Two qubits with XX coupling, and one mode with longitudinal coupling

With Pauli matrices X, Y, Z and an untruncated oscillator a, in units of a's quantum,
H = 1.5(Z₁ + Z₂) + X₁X₂ + a†a + 0.6(Z₁ + Z₂)(a + a†).
Bound the ground energy E from below, by sums of squares and by constraints on the ground state's moments.

Bounds are rounded outwards (lower ones down, upper ones up). Gaps and percentages come from the printed numbers.

H is real and commutes with Z₁Z₂ and the relabelling (2 → 1, 1 → 2). A Ritz state with up to 16 quanta gives E ≤ −4.52831343, which is S ≈ 1.37 below the uncoupled level at −3.162. Dropping the square A†A with A = 0.6(Z₁ + Z₂) + a leaves −0.72 + 1.5(Z₁ + Z₂) + X₁X₂ − 0.72Z₁Z₂, so E ≥ −4.6023, a gap of 0.054 S.

Any other squares A†A may be dropped too, if what remains acts on the qubits alone. Letting A combine a, a† and qubit operators of the same symmetry gives −4.5309, closing 97% of that gap. Further terms in A, the best pair first, with the runners-up in brackets:
X₁X₂a and X₁X₂a†: −4.5303, 97% closed (in their place, the pair with Y₁Y₂a would reach about −4.5303 and that with Z₁Z₂a −4.5309).

Allowing every A that is linear in the oscillator is the same as minimizing ⟨H⟩ over moments of degree 2 with all ⟨A†A⟩ ≥ 0, and gives −4.52831416. An eigenstate also has ⟨[H, O]⟩ = 0.
A ground state has ⟨O†[H, O]⟩ ≥ 0 as well, since O cannot lower its energy. One case limits the fourth moment:
O = a²: ⟨1.2(Z₁a†²a + Z₂a†²a) + 2a†²a²⟩ ≤ 0.

In the table O runs over the products whose commutator fits the degree, and ⟨Oᵢ†[H, Oⱼ]⟩ is a positive matrix. A row keeps the bound from a subset of its constraints if that came out higher.
constraints | moments | lower bound | gap/S | time
degree 2: squares | 21 | −4.52831416 | 5.3e-7 | 8 ms
and [H, O] | 21 | −4.52831360 | 1.2e-7 | 10 ms
and O†[H, O] | 21 | −4.52831360 | 1.2e-7 | 20 ms
degree 4: squares alone | 50 | −4.52831415 | 5.3e-7 | 10 ms
and O†[H, O] for O = a² | 50 | −4.52831351 | 5.8e-8 | 20 ms
and [H, O] | 50 | −4.52831346 | 2.2e-8 | 30 ms
and O†[H, O] | 50 | −4.52831345* | 1.5e-8 | 40 ms
*Proved, but the solver was too inaccurate to tell whether these constraints give more.
Squares of degree 4 alone gain nothing beyond numerical accuracy, as their quartic terms cannot cancel. The solver's residuals are bounded with the ground state's ‖aᵏψ‖ ≤ 1.2ᵏ, which follows from taking those powers for O. Maximizing ⟨H⟩ under the last row's constraints gives E ≤ −4.5283134 with no trial state.

With ⟨H⟩ held below the Ritz bound, the sixth row encloses these moments of the equal mixture of ground states:
moment | first row's optimum (uncertified) | proved
⟨Z₁⟩ | −0.984 | [−0.9838, −0.9837]
⟨X₁X₂⟩ | −0.176 | [−0.1759, −0.1758]
⟨Z₁a⟩ | −1.165 | [−1.1647, −1.1646]
⟨a²⟩ | 1.398 | [1.3975, 1.3976]
⟨a†a⟩ | 1.394 | [1.3939, 1.3940]